Bounding an observable with 2-RDM conditions: 5 electrons in 7 orbitals of the radical [B]=C=C with its B–C2 bond stretched to 1.75 Å

The radical C₂H₂B (SMILES [B]=C=C, with its heavy atoms numbered from the left), with its B–C2 bond stretched from 1.36 to 1.75 Å. It lies in the yz plane. Bond lengths in Å: C2–C3 1.32. We keep 5 electrons in 7 atom-centred combinations of ROHF/6-31G orbitals of the doublet, and freeze the other 14. They are 1 = sp(B→C2), 2 = sp(C2→B), 3 = px(C2), 4 = px(C3), 5 = py(B), 6 = py(C2), 7 = px(B).

H = Σ h_pq E_pq + ½ Σ (pq|rs)(E_pq E_rs − δ_qr E_ps), where E_pq = a_p†a_q + b_p†b_q, and a and b annihilate up and down electrons. Our bounds are for this finite model, defined by these rounded integrals, with h_pq = h_qp, (pq|rs) = (qp|rs) = (rs|pq) and all others zero. All energies are in millihartree.
h11 = −1533, h22 = −2400, h33 = −2109, h44 = −1498, h55 = −1304, h66 = −2027, h77 = −1301, h12 = −361, h34 = −113, h37 = −68, h47 = 15, h56 = −61
(11|11) = 588, (11|22) = 423, (11|33) = 328, (11|44) = 186, (11|55) = 470, (11|66) = 314, (11|77) = 471, (22|22) = 798, (22|33) = 613, (22|44) = 288, (22|55) = 320, (22|66) = 571, (22|77) = 318, (33|33) = 626, (33|44) = 333, (33|55) = 263, (33|66) = 524, (33|77) = 266, (44|44) = 612, (44|55) = 163, (44|66) = 323, (44|77) = 163, (55|55) = 484, (55|66) = 260, (55|77) = 435, (66|66) = 548, (66|77) = 252, (77|77) = 489
(12|12) = 11, (13|13) = 4, (15|15) = 44, (16|16) = 4, (17|17) = 44, (23|23) = 87, (24|24) = 3, (25|25) = 1, (26|26) = 79, (27|27) = 1, (34|34) = 6, (35|35) = 1, (36|36) = 30, (37|37) = 3, (46|46) = 1, (56|56) = 4, (57|57) = 25, (67|67) = 1
(11|12) = 8, (11|34) = −7, (11|56) = −3, (22|12) = 9, (22|34) = −23, (22|37) = −3, (22|56) = −6, (33|12) = 3, (33|34) = −13, (33|37) = −8, (33|56) = −10, (44|12) = 3, (44|34) = −13, (44|37) = −4, (44|47) = −1, (44|56) = −4, (55|12) = −5, (55|34) = −4, (55|37) = −4, (55|56) = −8, (66|12) = 4, (66|34) = −11, (66|37) = −6, (66|56) = −9, (77|12) = −5, (77|34) = −4, (77|37) = −5, (77|56) = −7
(12|34) = 1, (12|37) = 4, (12|56) = 4, (13|17) = 6, (13|23) = 7, (13|24) = −1, (13|27) = 2, (14|23) = 1, (15|16) = 7, (15|26) = 16, (16|25) = 2, (16|26) = 8, (17|23) = 16, (17|24) = −2, (23|24) = −10, (23|27) = 3, (25|26) = 2, (34|56) = 1, (35|36) = −1, (35|67) = 1, (36|57) = 3, (37|56) = 2, (57|67) = −1

We want two-sided bounds on A = q1q4, a charge correlation of sp(B→C2) and px(C3), in the lowest doublet. Which conditions matter for it? The variational 2-RDM (two-electron reduced density matrix) lower bound, or bootstrap, is a semidefinite program. Its unknowns are the one- and two-body moments (expectation values), and it minimizes ⟨H⟩ under conditions that the true state meets. The moments that it finds, the minimizer, need not be those of any state. They can be taken real, and averaged over spin rotations and the changes of orbitals' signs that leave H unchanged. For an open shell, averaging over rotations makes the program smaller but the bound weaker. We start with the sum rules ⟨N⟩ = 5, ⟨E_pq N⟩ = 5⟨E_pq⟩ and ⟨S²⟩ = ¾, and with ⟨O†O⟩ ≥ 0 for every O that removes two electrons (the P condition), adds two (Q) or moves one (G). To bound A, we minimize ⟨A⟩ or ⟨−A⟩ instead, with the ceiling ⟨H⟩ ≤ −6632.11, which is just above the energy of the trial state. At each step we try further conditions, going on to larger ones, up to a limit, if none gains much. We shortlist them by their results, and from that list keep the cheapest that narrows the range at least two thirds as much as the best. Tables also give the gain in the energy bound.

For orbital 1, say, α1 = a1†a1, β1 = b1†b1, α1′ = 1 − α1, n1 = E11, m1 = 2 − n1, q1 = n1 − 1, S1 is its spin, and s1 projects on single occupation. A configuration lists the number of electrons in each orbital. We compare with a trial state, here the lowest doublet eigenvector, at −6632.113. Its main configurations, with their weights rounded down, are 1111010 29.6%, 0211010 17.3%, 0211100 6.8%, 1120010 6.5%, 2011010 5.8%, 1111100 5.6%. Numbers are computed in floating point unless they are called proved. Proved bounds are rounded outwards. Unproved energies and gains can be off by 1 in their last digit, as we round them so that they add up. Working uses the printed numbers, an expectation value given without working uses the unrounded moments, and a 0 may be a small number rounded.

The trial state has ⟨A⟩ = −0.0120. Adding λA to H, made Hermitian, would change its energy by λ⟨A⟩ − ½χλ² to second order, with χ = 0.304 per hartree. So actual states with a small extra energy g can shift ⟨A⟩ by about √(2χg). P, Q and G bound the energy by −6640.381, which is g = 8.271 below the ceiling, and that suggests a range of ±0.0709. Diagonalizing H + λA for all λ shows that actual doublet states within that g shift it by −0.0730 and +0.0726 at most.

Step 1. The range is −0.0958 to 0.0649, a width of 0.1607. We always look at the end that is further from the trial state's value. Here that is the lower end, the minimizer of ⟨A⟩. We show a few of the moments, rounded, in units of 10⁻⁴. We mostly pick ones that differ a lot from the trial state's, or that A or a test below depends on.
moment | meaning | trial state | minimizer
q3 | excess electrons in px(C2) | −330 | −1101
q4 | excess electrons in px(C3) | −293 | 614
q1q4 | excess electrons in sp(B→C2) times excess electrons in px(C3) | −120 | −958
S2·S6 | spin correlation of sp(C2→B) and py(C2) | 283 | 569
E32² | a pair from sp(C2→B) to px(C2) | −122 | −372
E43m3 | an electron from px(C2) to px(C3), times holes in px(C2) | 4411 | 5013
E43n4 | an electron from px(C2) to px(C3), times electrons in px(C3) | 4134 | 4802
Against the trial state, the minimizer changes the terms of H that move no electrons by −16.11. Among the others, it saves most on moving a pair from sp(C2→B) to px(C2) (−2.18), then a pair from sp(C2→B) to py(C2) (−1.22), then an electron from px(C2) to px(C3) (−1.07).

In the first two steps we search separately for broken equations ⟨[H, E_pq]⟩ = 0, and may reserve a numbered test for one of them, even if other kinds of test promise more. To find the other numbered tests, we scan thousands of simple inequalities at the minimizer, and pick a few that it breaks, favouring short ones with a large estimated gain.

(1) An eigenstate's energy doesn't change to first order when px(C3) is rotated into px(C2), so ⟨[H, E34]⟩ = 0. We write out the commutator's largest terms, with the moments as plain numbers, and add the others last.
⟨[H, E34]⟩ = ⟨338 E43 − 281 E43m3 − 267 E43n4 + 325 E43q2 + 84 E23E42 + 142 E43q1 + 201 E43q6 + …⟩ = 338(0.8759) − 281(0.5013) − 267(0.4802) + 325(0.2673) + 84(−0.5718) + 142(−0.2546) + 201(−0.1776) + (−48.18) ≈ −54.21, which is impossible.

Erdahl's T2 condition is ⟨O†O + OO†⟩ ≥ 0 for any sum O of products of a creator followed by two annihilators. The three-body terms cancel.
(2) This tests the spins and occupations of sp(B→C2), sp(C2→B) and py(C2) with the T2 operators u = a6†a1a2, v = b6†a1b2 and w = b2†a1b6, writing (u,v) for ⟨u†v + vu†⟩.
(u,u) = ⟨α1α2α6′ + α1′α2′α6⟩ = ⟨α6 + α1α2 − α1α6 − α2α6⟩ = 4021 + 2 − 1354 − 2654 = 15
(v,v) = ⟨α1β2β6′ + α1′β2′β6⟩ = ⟨β6 + α1β2 − α1β6 − β2β6⟩ = 4021 + 2548 − 1745 − 2654 = 2170
(w,w) = ⟨α1β2′β6 + α1′β2β6′⟩ = ⟨β2 − α1β2 + α1β6 − β2β6⟩ = 6451 − 2548 + 1745 − 2654 = 2994
(u,v) = ⟨a2†b6†b2a6⟩ = −380
(u,w) = ⟨a6†b6†b2a2⟩ = −135
(v,w) = 0
For O = 18u + 3v + w, (O,O) = 324(15) + 9(2170) + 2994 + 108(−380) + 36(−135) + 6(0) = −18516, which is impossible. The trial state gives 11312.

(3) W = 5 S1·S2 − 3 S2·S6 vanishes unless sp(C2→B) has an unpaired electron. If only orbital 1 has one too, W ≥ −15/4, and if only 6 has, W ≥ −¾. If both have, W is ½ in the quartet and −4 or 3 in the doublets. So W ≥ −4 s2.
⟨4 s2 + 5 S1·S2 − 3 S2·S6⟩ = 4(5129) + 5(−3819) − 3(569) = −286, which is impossible. The trial state gives 675.

T1 is like T2, but for products of three annihilators. T2′ extends T2 by letting each of its two squares add its own single annihilators, on any of the same orbitals, to O. Braces limit O to some orbitals. Three sets in braces give the orbitals for each of O's three factors. Doublet or quartet limits O to that spin. We can ask that a few orbitals have a positive reduced density matrix, with only the electron numbers and spins that the other orbitals can complete. Its higher moments are new unknowns, shared with any other condition on those orbitals. The Brillouin conditions are ⟨[H, E_pq]⟩ = 0, which holds in any eigenstate.
A condition's cost is its number of Lagrange multipliers: one for an equation or inequality, and r(r + 1)/2 for each spin block with r rows, which makes 3724 for P, Q and G.
To search for good orbitals for a type of condition, we estimate the gains of many choices for the end that we look at, solve with up to three of the most promising, and list the best for that end. Other candidates may just take the orbitals of a numbered test. In all we solve with 17 conditions, and list 10.
condition | cost | energy gain | least ⟨A⟩ | greatest ⟨A⟩ | width
(1) alone | 1 | 0.000 | −0.0852 | 0.0545 | 0.1397
(3) alone | 1 | 0.118 | −0.0949 | 0.0645 | 0.1594
(2) with any coefficients | 6 | 0.455 | −0.0922 | 0.0631 | 0.1553
Brillouin conditions | 21 | 0.000 | −0.0829 | 0.0509 | 0.1338
T2′ on {5,6}†{1}{2} | 81 | 0.656 | −0.0918 | 0.0613 | 0.1531
T2′ on {1,2} | 81 | 0.002 | −0.0957 | 0.0647 | 0.1604
density matrix of {1,2,6} | 104 | 2.003 | −0.0840 | 0.0537 | 0.1377
(2) for every choice of orbitals | 210 | 0.415 | −0.0922 | 0.0633 | 0.1555
(3) for every choice of orbitals | 210 | 0.118 | −0.0942 | 0.0645 | 0.1587
quartet T1 on {1,2,3,4,5,6} | 210 | 0.083 | −0.0951 | 0.0647 | 0.1598
The Brillouin conditions close 0% of the energy gap, but 17% of the range. We keep (1) alone.

Step 2. We look at the lower end, the minimizer of ⟨A⟩.
moment | meaning | trial state | minimizer
q1q4 | excess electrons in sp(B→C2) times excess electrons in px(C3) | −120 | −852
q2q6 | excess electrons in sp(C2→B) times excess electrons in py(C2) | −915 | −1036
S2·S6 | spin correlation of sp(C2→B) and py(C2) | 283 | 588
S3·S6 | spin correlation of px(C2) and py(C2) | 461 | 823
E43 | an electron from px(C2) to px(C3) | 8745 | 8797

(4) This tests the spins and occupations of sp(B→C2), sp(C2→B) and py(C2) with the T1 operators u = a1a2b6, v = a1b2a6 and w = b1a2a6.
(u,u) = ⟨α1α2β6 + α1′α2′β6′⟩ = ⟨1 − α1 − α2 − β6 + α1α2 + α1β6 + α2β6⟩ = 29
(v,v) = ⟨α1β2α6 + α1′β2′α6′⟩ = ⟨1 − α1 − β2 − α6 + α1β2 + α1α6 + β2α6⟩ = 2196
(w,w) = ⟨β1α2α6 + β1′α2′α6′⟩ = ⟨1 − β1 − α2 − α6 + β1α2 + β1α6 + α2α6⟩ = 2984
(u,v) = ⟨−a2†b6†b2a6⟩ = 392
(u,w) = ⟨−a1†b6†b1a6⟩ = −395
(v,w) = ⟨−a1†b2†b1a2⟩ = −2563
For O = 8u − 5v − 3w, (O,O) = 64(29) + 25(2196) + 9(2984) − 80(392) − 48(−395) + 30(−2563) = −5678, which is impossible. The trial state gives 4300.

(5) This tests the spins and occupations of sp(B→C2), sp(C2→B) and py(C2) with the T2 operators u = a6†a1a2, v = b6†a1b2 and w = b6†b1a2.
(u,u) = ⟨α1α2α6′ + α1′α2′α6⟩ = ⟨α6 + α1α2 − α1α6 − α2α6⟩ = 4054 + 3 − 1397 − 2646 = 14
(v,v) = ⟨α1β2β6′ + α1′β2′β6⟩ = ⟨β6 + α1β2 − α1β6 − β2β6⟩ = 4054 + 2566 − 1792 − 2646 = 2182
(w,w) = ⟨β1α2β6′ + β1′α2′β6⟩ = ⟨β6 + β1α2 − β1β6 − α2β6⟩ = 4054 + 2566 − 1397 − 2254 = 2969
(u,v) = ⟨a2†b6†b2a6⟩ = −392
(u,w) = ⟨a1†b6†b1a6⟩ = 395
(v,w) = ⟨−a1†b2†b1a2⟩ = −2563
For O = 8u + 5v + 3w, (O,O) = 64(14) + 25(2182) + 9(2969) + 80(−392) + 48(395) + 30(−2563) = −7123, which is impossible. The trial state gives 4485.

We solve with 11 conditions, and list 7.
condition | cost | energy gain | least ⟨A⟩ | greatest ⟨A⟩ | width
(4) with any coefficients | 6 | 0.199 | −0.0828 | 0.0537 | 0.1365
Brillouin conditions | 21 | 0.000 | −0.0829 | 0.0509 | 0.1338
quartet T2 on {1,2,6} | 45 | 0.497 | −0.0831 | 0.0518 | 0.1349
density matrix of {1,2,6} | 104 | 2.003 | −0.0742 | 0.0449 | 0.1191
T2′ on {2,6}†{1}{2,6} | 115 | 0.615 | −0.0809 | 0.0523 | 0.1332
doublet T2 on {1,2,6}†{1,2}{2,6} | 231 | 0.959 | −0.0783 | 0.0500 | 0.1283
T1 on {1,4}{1,2,6}{2,3,6} | 370 | 0.637 | −0.0793 | 0.0503 | 0.1296
The Brillouin conditions close 0% of the energy gap, and 4% of the range. We keep the density matrix of {1,2,6}.

Step 3. We look at the lower end, the minimizer of ⟨A⟩.
moment | meaning | trial state | minimizer
s3 | px(C2) singly occupied | 6768 | 6655
q1q4 | excess electrons in sp(B→C2) times excess electrons in px(C3) | −120 | −742
q2q4 | excess electrons in sp(C2→B) times excess electrons in px(C3) | 109 | 745
S3·S6 | spin correlation of px(C2) and py(C2) | 461 | 824
E43 | an electron from px(C2) to px(C3) | 8745 | 8787

(6) W = 5 S3·S4 − 3 S3·S6 vanishes unless px(C2) has an unpaired electron. If only orbital 4 has one too, W ≥ −15/4, and if only 6 has, W ≥ −¾. If both have, W is ½ in the quartet and −4 or 3 in the doublets. So W ≥ −4 s3.
⟨4 s3 + 5 S3·S4 − 3 S3·S6⟩ = 4(6655) + 5(−4888) − 3(824) = −292, which is impossible. The trial state gives 1351.

(7) This tests the amplitude for moving an electron from px(C2) to px(B) with the T1 operators u = a3a4b6, v = b3a4a6 and w = a4b6a7.
(u,u) = ⟨α3α4β6 + α3′α4′β6′⟩ = ⟨1 − α3 − α4 − β6 + α3α4 + α3β6 + α4β6⟩ = 112
(v,v) = ⟨β3α4α6 + β3′α4′α6′⟩ = ⟨1 − β3 − α4 − α6 + β3α4 + β3α6 + α4α6⟩ = 2850
(w,w) = ⟨α4β6α7 + α4′β6′α7′⟩ = ⟨1 − α4 − β6 − α7 + α4β6 + α4α7 + β6α7⟩ = 3123
(u,v) = ⟨−a3†b6†b3a6⟩ = 549
(u,w) = ⟨−a7†a3 + a7†a3α4 + a7†a3β6⟩ = −605
(v,w) = ⟨−a7†b6†b3a6⟩ = 78
For O = 5u − v + w, (O,O) = 25(112) + 2850 + 3123 − 10(549) + 10(−605) − 2(78) = −2923, which is impossible. The trial state gives 1700.

We solve with 26 conditions, and list 10. From a long list like this one we also drop some at random, but never the best of all for that end.
condition | cost | energy gain | least ⟨A⟩ | greatest ⟨A⟩ | width
(7) with any coefficients | 6 | 0.400 | −0.0709 | 0.0434 | 0.1143
Brillouin conditions | 21 | 0.001 | −0.0721 | 0.0422 | 0.1143
density matrix of {3,4,6} | 104 | 0.633 | −0.0700 | 0.0396 | 0.1096
T2′ on {3,4}†{6}{3,4} | 115 | 0.179 | −0.0725 | 0.0438 | 0.1163
(6) for every choice of orbitals | 210 | 0.000 | −0.0740 | 0.0449 | 0.1189
density matrix of {3,4,6,7} | 847 | 1.654 | −0.0646 | 0.0343 | 0.0989
T1 on {3,4,5,6,7} | 875 | 1.126 | −0.0670 | 0.0396 | 0.1066
T2′ on {3,4,7}†{5,6}{3,4,7} | 1252 | 1.272 | −0.0670 | 0.0378 | 0.1048
T1 on {1,2,3,4,6,7} | 2695 | 2.055 | −0.0597 | 0.0347 | 0.0944
T2 on {1,2,3,4}†{1,3,4}{2,3,4,6} | 3906 | 1.337 | −0.0655 | 0.0394 | 0.1049
We keep the density matrix of {3,4,6,7}.

Step 4. We look at the lower end, the minimizer of ⟨A⟩.
moment | meaning | trial state | minimizer
q1q4 | excess electrons in sp(B→C2) times excess electrons in px(C3) | −120 | −646
q2q3 | excess electrons in sp(C2→B) times excess electrons in px(C2) | −409 | −842
S1·S3 | spin correlation of sp(B→C2) and px(C2) | −229 | −439
S3·S5 | spin correlation of px(C2) and py(B) | 55 | 153
E43 | an electron from px(C2) to px(C3) | 8745 | 8801

(8) While py(B) holds one electron, the other orbitals have spin 0 or 1, to make ½ in all. Then S5·S = ½(S² + S5² − (S − S5)²) is ¾ or −¼. So S5·S ≤ ¾ s5.
⟨S5·S⟩ = ⟨¾ s5 + S1·S5 + S2·S5 + S3·S5 + S4·S5 + S5·S6 + S5·S7⟩ = ¾(1979) + 50 + (−51) + 153 + (−97) + (−24) + 4 ≈ 1519
⟨¾ s5 − S5·S⟩ = ¾(1979) − 1519 ≈ −35, which is impossible. The trial state gives 4.2.

(9) This tests the amplitude for moving an electron from px(C2) to px(C3) with the T1 operators u = a1a2b3, v = a1a2b4 and w = a1b2a3.
(u,u) = ⟨α1α2β3 + α1′α2′β3′⟩ = ⟨1 − α1 − α2 − β3 + α1α2 + α1β3 + α2β3⟩ = 38
(v,v) = ⟨α1α2β4 + α1′α2′β4′⟩ = ⟨1 − α1 − α2 − β4 + α1α2 + α1β4 + α2β4⟩ = 40
(w,w) = ⟨α1β2α3 + α1′β2′α3′⟩ = ⟨1 − α1 − β2 − α3 + α1β2 + α1α3 + β2α3⟩ = 2312
(u,v) = ⟨−b4†b3 + b4†b3α1 + b4†b3α2⟩ = 43
(u,w) = ⟨−a2†b3†b2a3⟩ = 268
(v,w) = ⟨−a2†b4†b2a3⟩ = −23
For O = 9u − 6v − w, (O,O) = 81(38) + 36(40) + 2312 − 108(43) − 18(268) + 12(−23) = −2914, which is impossible. The trial state gives 2643.

The stability condition is ⟨[O†, [H, O]]⟩ ≥ 0 for every combination O of the E_pq, which keeps N and S and so can't lower the energy.
We solve with 12 conditions, and list 8.
condition | cost | energy gain | least ⟨A⟩ | greatest ⟨A⟩ | width
(8) alone | 1 | 0.141 | −0.0640 | 0.0342 | 0.0982
(8) for every choice of orbitals | 7 | 0.141 | −0.0640 | 0.0342 | 0.0982
Brillouin conditions | 21 | 0.000 | −0.0628 | 0.0319 | 0.0947
quartet T2 on {1,2,3,4}†{1,2}{2,3,4,7} | 406 | 0.460 | −0.0616 | 0.0321 | 0.0937
T2 on {1,2,3,4,7}†{1,2}{2,4} | 750 | 0.569 | −0.0606 | 0.0316 | 0.0922
density matrix of {1,2,3,4} | 847 | 1.746 | −0.0497 | 0.0242 | 0.0739
T1 on {1,2,3,4,7} | 875 | 0.732 | −0.0580 | 0.0309 | 0.0889
stability condition | 1225 | 0.000 | −0.0646 | 0.0343 | 0.0989
We keep the density matrix of {1,2,3,4}.

Step 5. We look at the lower end, the minimizer of ⟨A⟩.
moment | meaning | trial state | minimizer
q1q4 | excess electrons in sp(B→C2) times excess electrons in px(C3) | −120 | −497
q2q4 | excess electrons in sp(C2→B) times excess electrons in px(C3) | 109 | 484
S2·S4 | spin correlation of sp(C2→B) and px(C3) | −226 | −312
E43 | an electron from px(C2) to px(C3) | 8745 | 8806
E32² | a pair from sp(C2→B) to px(C2) | −122 | −212

Three-positivity is ⟨O†O⟩ ≥ 0 for every O with terms of degree one and three, with the three-body moments as new unknowns.
We solve with 25 conditions, and list 10.
condition | cost | energy gain | least ⟨A⟩ | greatest ⟨A⟩ | width
Brillouin conditions | 21 | 0.001 | −0.0486 | 0.0219 | 0.0705
density matrix of {1,5,6} | 104 | 0.040 | −0.0489 | 0.0240 | 0.0729
T2 on {1,5,6}†{1,2,6}{1,2,6} | 423 | 0.001 | −0.0496 | 0.0242 | 0.0738
T1 on {1,2,4,5,6} | 875 | 0.146 | −0.0488 | 0.0231 | 0.0719
quartet T2 on {1,2,3,4,5,6,7}†{1,4,5,6}{2,4,5,6} | 2485 | 0.257 | −0.0471 | 0.0228 | 0.0699
T1 on {1,2,3,5,6,7} | 2695 | 0.345 | −0.0468 | 0.0219 | 0.0687
T2′ on {1,2,3,6} | 2928 | 0.405 | −0.0456 | 0.0227 | 0.0683
three-positivity on {1,2,3,6} | 5732 | 0.832 | −0.0431 | 0.0190 | 0.0621
all of T1 | 6958 | 0.854 | −0.0429 | 0.0183 | 0.0612
T2 on {1,2,3,5,6} | 9150 | 0.390 | −0.0458 | 0.0217 | 0.0675
We keep three-positivity on {1,2,3,6}.

Step 6. We look at the lower end, the minimizer of ⟨A⟩.
moment | meaning | trial state | minimizer
q1q4 | excess electrons in sp(B→C2) times excess electrons in px(C3) | −120 | −431
q2q4 | excess electrons in sp(C2→B) times excess electrons in px(C3) | 109 | 419
S2·S5 | spin correlation of sp(C2→B) and py(B) | −13 | −70
E43 | an electron from px(C2) to px(C3) | 8745 | 8795
E56 | an electron from py(C2) to py(B) | 3817 | 3852

We solve with 20 conditions, and list 10.
condition | cost | energy gain | least ⟨A⟩ | greatest ⟨A⟩ | width
Brillouin conditions | 21 | 0.003 | −0.0421 | 0.0170 | 0.0591
quartet T2 on {1,2,5,6} | 300 | 0.000 | −0.0430 | 0.0190 | 0.0620
T2 on {3,4,7}†{1,2}{5,6} | 378 | 0.038 | −0.0426 | 0.0187 | 0.0613
T1 on {1,5}{1,2,4,6}{2,4,5,6} | 573 | 0.089 | −0.0425 | 0.0182 | 0.0607
quartet T2 on {1,2,3,4,5,6,7}†{1,4,5,6}{2,4,5,6} | 2485 | 0.042 | −0.0424 | 0.0186 | 0.0610
T1 on {1,2,3,5,6,7} | 2695 | 0.212 | −0.0410 | 0.0173 | 0.0583
T2′ on {1,2,5,6} | 2928 | 0.104 | −0.0422 | 0.0181 | 0.0603
all of T1 | 6958 | 0.491 | −0.0391 | 0.0148 | 0.0539
T2′ on {1,3,4,6,7} | 10455 | 0.344 | −0.0405 | 0.0165 | 0.0570
quartet T2 | 10878 | 0.347 | −0.0400 | 0.0163 | 0.0563
We keep all of T1.

For comparison, we add whole conditions to P, Q and G in place of ours.
condition | cost | energy gap | width | width with the Brillouin conditions too
all of T1 | 6958 | 3.815 | 0.1024 | 0.0836
all of T2′ | 74781 | 0.335 | 0.0292 | 0.0233

For the member of the multiplet with Sz = S, which S₊ annihilates, instead of the average over rotations, P, Q and G alone would cost 10675 and leave an energy gap of 4.124.

For the conditions that we kept, the Lagrange multipliers write A and −A as constants plus terms with nonnegative expectation values (sum-of-squares certificates, too long to print). Rounding them and the trial state, checking in exact arithmetic and rounding the result outwards proves −0.0391 ≤ ⟨A⟩ ≤ 0.0148.